Ground-state phase diagram of the Ising model on the honeycomb bilayer

The infinite honeycomb bilayer consists of the integer points (x, y, z) with z = 0 or 1 and x − y not divisible by 3, with metric R² = x² + xy + y² + z². Each site has a spin σ = ±1, and H = Σ J σᵢσⱼ, counting each pair once, with couplings labelled by symmetry class.

class | R² | example | pairs per site
1 | 1 | (1,0,0) to (0,1,0), Δz = 0 | 3/2
1′ | 1 | (1,0,0) to (1,0,1), Δz = ±1 | 1/2
3 | 3 | (2,0,0) to (0,1,0) | 3
4′ | 4 | (−1,0,0) to (1,0,0), Δz = 0 | 3/2

Bound the ground-state energy per site, E₀, for all real J₁, J₁′, J₃ and J₄′.

With spatial averages C = ⟨σᵢσⱼ⟩, the energy per site is E = (3/2)J₁C₁ + (1/2)J₁′C₁′ + 3J₃C₃ + (3/2)J₄′C₄′. An inequality that holds in every state of a small cluster can be averaged over all the cluster's symmetry images. That makes it a linear constraint on these moments in any configuration, periodic or not. Below, a, b, c, … are the values on a cluster's sites, in order, and brackets give the classes of their pairs.

On the triangle a (1,0,0), b (2,0,0), c (0,1,0) [ab, ac in class 1; bc in 3], ⟨(b+c−a)²⟩ = 3 − 4C₁ + 2C₃ ≥ 1, as the sum is odd, so L₁ = 1 − 2C₁ + C₃ ≥ 0.
On the right triangle a (−1,0,0), b (1,0,0), c (0,1,0) [bc in 1; ac in 3; ab in 4′], (a+b−c)² ≥ 1 gives L₂ = 1 − C₁ − C₃ + C₄′ ≥ 0.
On (1,−1,0), (2,0,0), (0,1,0) [all pairs in class 3], (a+b+c)² ≥ 1 gives L₃ = 1 + 3C₃ ≥ 0.
On the sites of L₂, (b+c−a)² ≥ 1 gives L₄ = 1 + C₁ − C₃ − C₄′ ≥ 0.
On the sites of L₁, (a+b+c)² ≥ 1 gives L₅ = 1 + 2C₁ + C₃ ≥ 0.
On a (1,0,0), b (2,0,0), c (0,1,0), d (2,1,0), e (0,2,0) [ab, ac, bd, ce in 1; ad, ae, bc, de in 3; be, cd in 4′], ⟨(a−b−c+d+e)²⟩ = 5 − 8C₁ + 8C₃ − 4C₄′ ≥ 1, so L₆ = 1 − 2C₁ + 2C₃ − C₄′ ≥ 0.
On the sites of L₆, ⟨(a+b+c+d+e)²⟩ = 5 + 8C₁ + 8C₃ + 4C₄′ ≥ 1, so L₇ = 1 + 2C₁ + 2C₃ + C₄′ ≥ 0.

These, with the obvious 1 + C₁′ ≥ 0 and 1 − C₁′ ≥ 0, enclose a polytope with 12 vertices. As E is linear, its least value at a vertex bounds E₀ from below.

vertex | k with Lₖ = 0 | C₁ | C₁′ | C₃ | C₄′ | E
I | 1, 2, 4, 6 | 1 | 1 | 1 | 1 | (3J₁ + J₁′ + 6J₃ + 3J₄′)/2
II | 1, 2, 4, 6 | 1 | −1 | 1 | 1 | (3J₁ − J₁′ + 6J₃ + 3J₄′)/2
III | 2, 4, 5, 7 | −1 | 1 | 1 | −1 | (J₁′ + 6J₃ − 3J₁ − 3J₄′)/2
IV | 2, 4, 5, 7 | −1 | −1 | 1 | −1 | (6J₃ − 3J₁ − J₁′ − 3J₄′)/2
V | 1, 2, 3, 7 | 1/3 | 1 | −1/3 | −1 | (J₁ + J₁′ − 2J₃ − 3J₄′)/2
VI | 1, 2, 3, 7 | 1/3 | −1 | −1/3 | −1 | (J₁ − J₁′ − 2J₃ − 3J₄′)/2
VII | 3, 4, 5, 6 | −1/3 | 1 | −1/3 | 1 | (J₁′ + 3J₄′ − J₁ − 2J₃)/2
VIII | 3, 4, 5, 6 | −1/3 | −1 | −1/3 | 1 | (3J₄′ − J₁ − J₁′ − 2J₃)/2
IX | 1, 3, 6 | 1/3 | 1 | −1/3 | −1/3 | (J₁ + J₁′ − 2J₃ − J₄′)/2
X | 1, 3, 6 | 1/3 | −1 | −1/3 | −1/3 | (J₁ − J₁′ − 2J₃ − J₄′)/2
XI | 3, 5, 7 | −1/3 | 1 | −1/3 | 1/3 | (J₁′ + J₄′ − J₁ − 2J₃)/2
XII | 3, 5, 7 | −1/3 | −1 | −1/3 | 1/3 | (J₄′ − J₁ − J₁′ − 2J₃)/2

Periodic structures realize these:
I: σ = +1 everywhere.
II: σ = −1 only where z ≡ 1 mod 2 (4-site cell).
III: σ = −1 only where x − y ≡ 1 mod 3 (4-site cell).
IV: σ = −1 only where x − y + z ≡ 2 mod 3 (4-site cell).
V: σ = −1 only where x − y ≡ 1, 2 mod 6 (8-site cell).
VI: σ = −1 only where x − y + 2z ≡ 0, 1, 2 mod 6 (8-site cell).
VII: σ = −1 only where x + y ≡ 0 mod 2 (8-site cell).
VIII: σ = −1 only where x + y + z ≡ 0 mod 2 (8-site cell).
IX: σ = −1 only where y ≡ 0, 1 mod 4 (16-site cell).
X: σ = −1 only where y + 2z ≡ 0, 1 mod 4 (16-site cell).
XI: σ = −1 only where 4x − y ≡ 1, 2, 4, 11 mod 12 (16-site cell).
XII: σ = −1 only where 4x − y + 4z ≡ 0, 1, 2, 4, 9, 11 mod 12 (16-site cell).

As all 12 are realized, the bound is always exact. A realized vertex is a ground state wherever no adjacent vertex (in brackets) is lower, for example:
X: J₁ + 4J₃ + 2J₄′ ≥ 0 (II), J₄′ ≤ 0 (VI), 2J₄′ ≥ J₁ (VIII), J₁′ ≥ 0 (IX).
XI: 4J₃ ≥ J₁ + 2J₄′ (III), J₁ ≥ 2J₄′ (V), J₄′ ≥ 0 (VII), J₁′ ≤ 0 (XII).
XII: 4J₃ ≥ J₁ + 2J₄′ (IV), J₁ ≥ 2J₄′ (VI), J₄′ ≥ 0 (VIII), J₁′ ≥ 0 (XI).

The last table starts from the box in which each moment has its own range, and admits the Lₖ by cluster size. It counts the region's vertices and those that a structure realizes. The searches whose results were kept took 0.4 s.

inequalities | vertices | realized | relative volume
none | 16 | 4 | 5.79
up to 3 sites | 12 | 8 | 1.29
up to 5 sites | 12 | 12 | 1.00